How much frustration a ferromagnet on a modulated triangular lattice survives, J = (−1, −0.5, −0.25, J₄)

Spins 1/2 sit on an infinite triangular lattice with a periodic pattern of couplings. Its 2D cell has four sites (A1 to A4), and A3(1,1) is A3 shifted by (1,1) cells. Each cell's twelve bonds form four symmetry classes:
class 1, J₁ = −1: A1–A4, A2–A3(1,1) (making dimers)
class 2, J₂ = −0.5: A1–A2, A1–A2(−1,0), A3–A4, A3–A4(−1,0) (making chains)
class 3, J₃ = −0.25: A1–A4(−1,0), A2–A3(0,1) (making dimers)
class 4, J₄ > 0: A1–A3, A1–A3(0,1), A2–A4, A2–A4(0,1) (making chains)
H = Σ J Sᵢ·Sⱼ counts each bond once, with ħ = 1. Bound J₄*, the largest J₄ at which the fully polarized state is a ground state.

Bounds are rounded outwards (lower ones down, upper ones up), and a tiny safety margin can shift even round values. Gaps come from the printed bounds.

Let p₁, p₂, p₃, p₄ average the singlet projector Π = 1/4 − S·S by class. A cell's energy exceeds the polarized state's by 2p₁ + 2p₂ + 0.5 p₃ − 4J₄p₄. Three spins obey aΠ₁₂ + bΠ₂₃ ≥ Π₁₃/(1/a + 1/b) for a, b > 0, like conductances in series. The path A1–A4–A3 spans a class-4 bond. Sharing each ferromagnetic coupling among that path's symmetry copies gives 1/2 to its one class-1 bond and 1/2 to its one class-2 bond. So J₄* ≥ 1/(2 + 2) = 1/4.

To test magnons of long wavelength, tilt the spins by small angles proportional to u = 0, 3, −5, −2 on A1, A2, A3, A4, growing by 0 and 10 per cell along the axes. A bond's Π is then proportional to (Δu)², and by class Σ(Δu)² is 2 × 2² = 8, 4 × 3² = 36, 2 × 2² = 8 and 4 × 5² = 100. So J₄* ≤ (8 + 0.5 × 36 + 0.25 × 8)/100 = 7/25 = 0.28.

This optimized state lies below the polarized one for J₄ over its entry, by interval arithmetic.
state | J₄* ≤
one magnon, with Bloch phases (0°, 2°) per cell | 0.278
A search for compact bound states of two, three or four magnons found none that beats one magnon.

Spread the coefficients of 2p₁ + 2p₂ + 0.5 p₃ − 4J₄p₄ over a cluster to make an operator W, perhaps with added terms whose weights cancel over equivalent places. If W ≥ 0, then summing its symmetry copies shows that no state lies below the polarized one, so J₄* ≥ J₄. Here is one of 12 clusters tried with tuned weights, the best trade-off of bound and simplicity in its size range:
I, a class-1 bond with four of its eight neighbours: A1, A4, A2, A3, A1(1,0), A4(−1,0)
The table has the best J₄ at which a search by Newton's method certified each, to 0.001, with the number of free weights in brackets.
cluster | sites | equal weights | tuned weights | added pair terms | added four-site terms | gap relative to 0.278 | seconds
I | 6 | 0.249 | 0.277 (1) | none free | none free | 0.36% | 0.1

At J₄ = 0.27, number the sites of I from 1 to 6 and share out these weights evenly:
Π, class 1, total 2: 2 over 1–2
Π, class 2, total 2: 1.6 over 1–3, 2–4; 0.4 over 3–5, 4–6
Π, class 3, total 0.5: 0.5 over 1–6, 2–5
Π, class 4, total −1.08: −1.08 over 1–4, 2–3
Interval Cholesky factorization proves W ≥ 0.010 outside the polarized multiplet, where it vanishes, so J₄* ≥ 0.27. The table's 0.277 comes from a separate certificate at that J₄, with the weights tuned to seven decimals.

The best lower bound is the table's entry for I with tuned weights, whose certificate isn't printed. So 0.277 ≤ J₄* ≤ 0.278. The two sides are only 0.001 apart.